Energy bounds for the spin-½ transverse-field Ising chain with silver-mean bonds

An infinite chain has spins Sₙ of length ½ (ħ = 1). A bond of type A adds −0.25 SˣₙSˣₙ₊₁ to H, and one of type B adds −SˣₙSˣₙ₊₁. Each site adds −0.5 Sᶻₙ. The letters are those of the infinite word that A → AAB, B → A generates. Bound the ground-state energy per site, e.

Bounds are rounded outwards (lower ones down, upper ones up). Gaps come from the printed bounds.

The word begins AABAABAAABAABAAABAABAABA. The letter counts transform by [[2, 1], [1, 0]], with leading eigenvalue 1 + √2, so A and B have frequencies √2/2 and (2 − √2)/2. Counting longer words in the substituted ones gives theirs likewise. Share each term equally among the windows of three spins that hold it. H is the sum of the windows' operators, so e is at least the mean of their lowest levels.

bonds | frequency | operator | lowest level
AA | −1 + √2 | −0.125 Sˣ₁Sˣ₂ − 0.125 Sˣ₂Sˣ₃ − (1/6) Sᶻ₁ − (1/6) Sᶻ₂ − (1/6) Sᶻ₃ | −0.2559
AB | (2 − √2)/2 | −0.125 Sˣ₁Sˣ₂ − 0.5 Sˣ₂Sˣ₃ − (1/6) Sᶻ₁ − (1/6) Sᶻ₂ − (1/6) Sᶻ₃ | −0.2951
BA | (2 − √2)/2 | −0.5 Sˣ₁Sˣ₂ − 0.125 Sˣ₂Sˣ₃ − (1/6) Sᶻ₁ − (1/6) Sᶻ₂ − (1/6) Sᶻ₃ | −0.2951

So e ≥ −0.2789.

On four spins equal shares give −0.2762. Shares may depend on the word, if they still add up along the chain. These optimized and rounded ones do better:

bonds | frequency | operator | lowest level
AAA | (−4 + 3√2)/2 | −0.06 Sˣ₁Sˣ₂ − 0.12 Sˣ₂Sˣ₃ − 0.07 Sˣ₃Sˣ₄ − 0.24 Sᶻ₂ − 0.26 Sᶻ₃ | −0.2544
AAB | (2 − √2)/2 | −0.06 Sˣ₁Sˣ₂ − 0.1 Sˣ₂Sˣ₃ − 0.18 Sˣ₃Sˣ₄ − 0.22 Sᶻ₂ − 0.16 Sᶻ₃ − 0.02 Sᶻ₄ | −0.2136
ABA | (2 − √2)/2 | −0.08 Sˣ₁Sˣ₂ − 0.64 Sˣ₂Sˣ₃ − 0.07 Sˣ₃Sˣ₄ − 0.02 Sᶻ₁ − 0.32 Sᶻ₂ − 0.32 Sᶻ₃ − 0.02 Sᶻ₄ | −0.3805
BAA | (2 − √2)/2 | −0.18 Sˣ₁Sˣ₂ − 0.12 Sˣ₂Sˣ₃ − 0.07 Sˣ₃Sˣ₄ − 0.02 Sᶻ₁ − 0.16 Sᶻ₂ − 0.24 Sᶻ₃ | −0.2246

So e ≥ −0.2707.

From above, cut the chain into blocks in symmetrized ground states, so that cut bonds average to zero. For example, open blocks have ground energies −0.504 for A, −0.559 for B, −1.012 for AAA, −1.067 for AAB and −1.068 for ABA. Optimized cuts give e ≤ −0.2677 for blocks of up to 2 spins, −0.2690 for 4, −0.26953 for 6, −0.26971 for 8, −0.26986 for 10, −0.26992 for 12 and −0.26998 for 14. With up to six, the main blocks are ABAAB (26% of the spins), BAABA (26%) and BAAAB (17%). After 8 substitutions A and B become blocks of 1393 and 577 spins that tile the chain with the frequencies of A and B. On them, matrix-product states of bond dimension 16 have energies of at most −376.521 and −155.902, so the mean energy over the mean length gives e ≤ −0.270280.

In the optimized lower bounds below, each window may pass to the next any operator on their common spins, which can beat the shares printed above. A gap is the distance to −0.270280, as a fraction of |e| ≈ 0.270280.

spins | words | equal shares | gap | optimized | gap | time
3 | 3 | −0.2789 | 3.2% | −0.2721 | 0.67% | 0.07 s
4 | 4 | −0.2762 | 2.2% | −0.27060 | 0.12% | 0.09 s
5 | 5 | −0.2748 | 1.7% | −0.270354 | 0.027% | 0.2 s
6 | 6 | −0.2740 | 1.4% | −0.270322 | 0.016% | 0.9 s

Hence −0.270322 ≤ e ≤ −0.270280. The lower bound comes from the optimized windows of six spins in this table, by a separate certificate that is not printed.